Entropy of the four-colouring problem on a two-dimensional net with coordination 4 and 5

The infinite net has sites A, B and C in each cell (x,y). The bonds are A–A(0,1), A–B, A–C, A–C(−1,0), B–B(0,1), B–C, C–C(0,1) and their translates, where a bare letter means cell 0. Each site has one of the colours a, b, c, d, and δᵢⱼ is 1 for equal colours and 0 otherwise. The Boltzmann weight has a factor (1 − δᵢⱼ) for each bond. Z sums these weights on a box of N sites with free boundaries. Bound p = lim (ln Z)/N, the entropy per site.

Bounds are rounded outwards (lower ones down, upper ones up). Gaps and percentages come from the printed numbers.

Label sublattices by y mod 2, and give the states a, b, c, d independent probabilities (1, 0, 0, 0) on A₀; (0, 0, 1, 0) on A₁; (0, 0, 1/2, 1/2) on B₀; (1/2, 1/2, 0, 0) on B₁; (0, 1, 0, 0) on C₀; (0, 0, 0, 1) on C₁, which breaks no exclusion. No state has an entropy above p, so p ≥ 0.2310.

Order the sites by y, then x, then letter, and write the weight as a product of one factor W per site, which depends on that site and on a few earlier ones, its shield. Summing over the last site turns its W into a number R(shield), and so on backwards, so each site multiplies Z by between min R and max R. Moving a positive factor from some sites in one W to their translates in another leaves p unchanged, and can make R more even. Each site is numbered 0, and its shield 1, 2, … is the first k of its list, but always includes those before the semicolon, with which it interacts.
A: C(−1,0), A(0,−1); C(0,−1), B(0,−1), A(1,−1), C(1,−1), B(1,−1), A(−1,0), B(−1,0)
B: A, B(0,−1); C(0,−1), A(1,−1), C(−1,0), C(1,−1), B(1,−1), A(−1,0), B(−1,0)
C: B, A, C(0,−1); A(1,−1), C(1,−1), B(1,−1), A(2,−1), C(−1,0), C(2,−1)
Shield states are listed up to permuting the colours. States that break an exclusion within the shield cannot occur, and are left out.

With nothing moved, only the sites that interact with site 0 matter.
A: W = (1 − δ₀₁)(1 − δ₀₂), so R(aa) = 3, R(ab) = 2.
B: W = (1 − δ₀₁)(1 − δ₀₂), so R(aa) = 3, R(ab) = 2.
C: With the exclusion already obeyed on 1–2, W = (1 − δ₀₁)(1 − δ₀₂)(1 − δ₀₃), so R(aba) = R(abb) = 2, R(abc) = 1.
Hence 2 × 2 × 1 ≤ e^(3p) ≤ 3 × 3 × 2, and 0.462 ≤ p ≤ 0.964.

At k = 3, move factors from 1,3 of B to 0,3 of A; 2,3 of C to 0,3 of A and 1,3 of C to 0,3 of B.
A: With the exclusion already obeyed on 2–3, W = (1 − δ₀₁)(1 − δ₀₂), so R(aab) = 3, R(aba) = R(abc) = 2.
B: With the exclusion already obeyed on 2–3, W = (1 − δ₀₁)(1 − δ₀₂) · 2^(δ₀₃ + δ₁₃), so R(aab) = R(aba) = 2 + 2 = 4, R(abc) = 2 + 1 = 3.
C: With the exclusion already obeyed on 1–2, W = (1 − δ₀₁)(1 − δ₀₂)(1 − δ₀₃) · (1/2)^(δ₁₃ + δ₂₃), and R = 2×1/2 = 1 always.
Hence 2 × 3 × 1 ≤ e^(3p) ≤ 3 × 4 × 1, and 0.597 ≤ p ≤ 0.829.

At k = 4, move factors from 1,2 of B to 0,4 of A; 1,3 of B to 0,3 of A; 2,3 of C to 0,3 of A and 1,3 of C to 0,3 of B.
A: With the exclusion already obeyed on 2–3, 2–4 and 3–4, W = (1 − δ₀₁)(1 − δ₀₂) · (4/3)^δ₀₄ · (2/3)^δ₀₃ · 2^δ₀₃, so R(aabc) = 2×4/3 + 1 = 11/3, R(abac) = R(abca) = 4/3 + 1 = 7/3, R(abcd) = 2×4/3 = 8/3.
B: With the exclusion already obeyed on 2–3 and 3–4, W = (1 − δ₀₁)(1 − δ₀₂) · (3/4)^δ₁₂ · (3/2)^δ₁₃ · 2^δ₀₃, and R = 3/2 + 2×3/4 = 3 always.
C: With the exclusion already obeyed on 1–2 and 3–4, W = (1 − δ₀₁)(1 − δ₀₂)(1 − δ₀₃) · (1/2)^(δ₁₃ + δ₂₃), and R = 2×1/2 = 1 always.
Hence 7/3 × 3 × 1 ≤ e^(3p) ≤ 11/3 × 3 × 1, and 0.648 ≤ p ≤ 0.800.

Next, arbitrary moved factors are optimized for each side separately, the lower one by a local search. The upper bound is then the Markov entropy decomposition, which replaces the entropy per site by that of a site given its shield. Gaps are relative to Δ ≈ 0.715, the midpoint of the best bounds.
k | shield states | p ≥ | p ≤ | gap/Δ | time
2 | 7 | 0.462 | 0.964 | 70% | 0.07 s
3 | 9 | 0.597 | 0.829 | 32% | 0.07 s
4 | 18 | 0.648 | 0.754 | 15% | 0.09 s
5 | 50 | 0.680 | 0.737 | 8.0% | 0.1 s
6 | 127 | 0.689 | 0.733 | 6.2% | 0.1 s
7 | 288 | 0.696 | 0.730 | 4.8% | 0.2 s
8 | 864 | 0.702 | 0.727 | 3.5% | 0.5 s
9 | 2,052 | 0.704 | 0.726 | 3.1% | 2 s

Adding B(0,−1) for A, A(1,−1) for B and A(1,−1) for C at k = 4 divides the gap by 2.2, while adding B(−1,0) for A, B(−1,0) for B and C(2,−1) for C at k = 9 removes 12% of it. The Bethe approximation, 0.7150, is not excluded by the bounds. At k = 7, the upper bound is 0.964 with nothing moved, no better with one-site factors, 0.744 with pairs, 0.738 with triples and 0.730 with four-site factors, as with all factors.